Free energy of the hard-core lattice gas on the stacked Shastry–Sutherland lattice

The infinite stacked Shastry–Sutherland lattice has sites A, B, C and D in each cell (x,y,z). The bonds are A–A(0,0,1), A–B, A–B(1,0,0), A–C, A–C(0,−1,0), A–D(1,−1,0), B–B(0,0,1), B–C, B–D, B–D(0,−1,0), C–C(0,0,1), C–D, C–D(1,0,0), D–D(0,0,1) and their translates, where a bare letter means cell 0. Each site holds n = 0 or 1 particles. The Boltzmann weight has a factor (1 − nᵢnⱼ) for each bond and (2/3)^nᵢ for each site. Z sums these weights on a box of N sites with free boundaries. Bound p = lim (ln Z)/N, which is −βf per site.

Bounds are rounded outwards (lower ones down, upper ones up), and the gaps between them come from the printed numbers.

Label sublattices by y + z mod 3, and give the states 0, 1 independent probabilities (1, 0) on A₀, A₂, B₁, B₂, C₀, C₁, D₀ and D₂; (3/5, 2/5) on A₁, B₀, C₂ and D₁, which breaks no exclusion. By Gibbs–Bogoliubov, p is at least any state's entropy plus its mean log weight, here 0.2243 + (2/15) ln(2/3), so p ≥ 0.1702.

Order the sites by z, then y, then x, then letter, and write the weight as a product of one factor W per site, which depends on that site and on a few earlier ones, its shield. Summing over the last site turns its W into a number R(shield), and so on backwards, so each site multiplies Z by between min R and max R. Moving a positive factor from some sites in one W to their translates in another leaves p unchanged, and can make R more even. Each site is numbered 0, and its shield 1, 2, … is the first k of its list, but always includes those before the semicolon, with which it interacts.
A: D(1,−1,0), C(0,−1,0), A(0,0,−1); D(0,−1,0), C(0,0,−1), A(−1,0,0), B(0,0,−1), B(1,0,−1), C(−1,0,0), D(1,0,−1)
B: A, A(−1,0,0), D(0,−1,0), B(0,0,−1); C(−1,0,0), C(0,0,−1), D(0,0,−1), A(0,1,−1), B(0,1,−1), D(1,0,−1)
C: B, A, C(0,0,−1); C(−1,0,0), A(0,1,−1), D(1,0,−1), D(0,0,−1), B(0,1,−1), B(1,1,−1), D(1,−1,0)
D: C, B, C(−1,0,0), D(0,0,−1); B(0,1,−1), A(−1,1,−1), D(−1,0,0), D(0,1,−1), C(−1,1,−1), C(0,1,−1)
States that break an exclusion within the shield cannot occur, and are left out.

With nothing moved, only the sites that interact with site 0 matter.
A: With the exclusion already obeyed on 1–2, W = (1 − n₀n₁)(1 − n₀n₂)(1 − n₀n₃) · (2/3)^n₀, so R(000) = 1 + 2/3 = 5/3, and otherwise R = 1.
B: With the exclusion already obeyed on 2–3, W = (1 − n₀n₁)(1 − n₀n₂)(1 − n₀n₃)(1 − n₀n₄) · (2/3)^n₀, so R(0000) = 1 + 2/3 = 5/3, and otherwise R = 1.
C: With the exclusion already obeyed on 1–2, W = (1 − n₀n₁)(1 − n₀n₂)(1 − n₀n₃) · (2/3)^n₀, so R(000) = 1 + 2/3 = 5/3, and otherwise R = 1.
D: With the exclusion already obeyed on 1–2, W = (1 − n₀n₁)(1 − n₀n₂)(1 − n₀n₃)(1 − n₀n₄) · (2/3)^n₀, so R(0000) = 1 + 2/3 = 5/3, and otherwise R = 1.
Hence 1 × 1 × 1 × 1 ≤ e^(4p) ≤ 5/3 × 5/3 × 5/3 × 5/3, and 0.000 ≤ p ≤ 0.511.

At k = 3, move factors from 3 of A to 0 of A; 2 of A to 0 of C; 1 of A to 0 of D; 1 of C to 0 of B; 2 of D to 0 of B and 1 of D to 0 of C.
A: With the exclusion already obeyed on 1–2, W = (1 − n₀n₁)(1 − n₀n₂)(1 − n₀n₃) · (2/3)^n₀ · (3/4)^(n₀ − n₁ − n₂ − n₃), so R(000) = 1 + 1/2 = 3/2, R(001) = R(010) = R(100) = 4/3, R(011) = R(101) = 16/9.
B: With the exclusion already obeyed on 2–3, W = (1 − n₀n₁)(1 − n₀n₂)(1 − n₀n₃)(1 − n₀n₄) · (2/3)^(2n₀) · (3/4)^n₀, so R(0000) = 1 + 1/3 = 4/3, and otherwise R = 1.
C: With the exclusion already obeyed on 1–2, W = (1 − n₀n₁)(1 − n₀n₂)(1 − n₀n₃) · (2/3)^(2n₀) · (3/4)^(n₀ − n₁), so R(000) = R(100) = R(101) = 1 + 1/3 = 4/3, R(001) = R(010) = R(011) = 1.
D: With the exclusion already obeyed on 1–2, W = (1 − n₀n₁)(1 − n₀n₂)(1 − n₀n₃)(1 − n₀n₄) · (2/3)^(n₀ − n₁ − n₂) · (3/4)^n₀, so R(0001) = R(0010) = R(0011) = 1, and otherwise R = 3/2.
Hence 4/3 × 1 × 1 × 1 ≤ e^(4p) ≤ 16/9 × 4/3 × 4/3 × 3/2, and 0.071 ≤ p ≤ 0.390.

Next, arbitrary moved factors are optimized for each side separately, the lower one by a local search. The upper bound is then the Markov entropy decomposition, which replaces the entropy per site by that of a site given its shield. Gaps are relative to Δ ≈ 0.264, the midpoint of the best bounds.
k | shield states | p ≥ | p ≤ | gap/Δ | time
3 | 36 | 0.246 | 0.308 | 23% | 0.1 s
4 | 46 | 0.246 | 0.308 | 23% | 0.08 s
5 | 71 | 0.246 | 0.302 | 21% | 0.08 s
6 | 102 | 0.246 | 0.285 | 15% | 0.1 s
7 | 150 | 0.249 | 0.280 | 12% | 0.2 s
8 | 249 | 0.251 | 0.274 | 8.7% | 0.2 s
9 | 371 | 0.253 | 0.274 | 8.0% | 0.3 s
10 | 565 | 0.254 | 0.273 | 7.2% | 0.5 s

The Bethe approximation, 0.2688, is not excluded by the bounds. At k = 10, the upper bound is 0.511 with nothing moved, 0.308 with one-site factors, 0.277 with pairs and 0.273 with triples, as with all factors.

The local distribution that attains the k = 10 upper bound has, uncertified, ⟨nᵢ⟩ = 0.156, against 0.133 in the product state. With the weight (2/3)^(nᵢ) changed to w^(nᵢ), the bounds on p are these.
w | product state ≥ | k = 10 ≥ | k = 10 ≤
1/3 | 0.095 | 0.1722 | 0.1789
1/2 | 0.135 | 0.218 | 0.231
3/5 | 0.156 | 0.240 | 0.257
2/3 | 0.170 | 0.254 | 0.273
3/4 | 0.186 | 0.270 | 0.292
4/5 | 0.195 | 0.279 | 0.303
7/8 | 0.209 | 0.291 | 0.318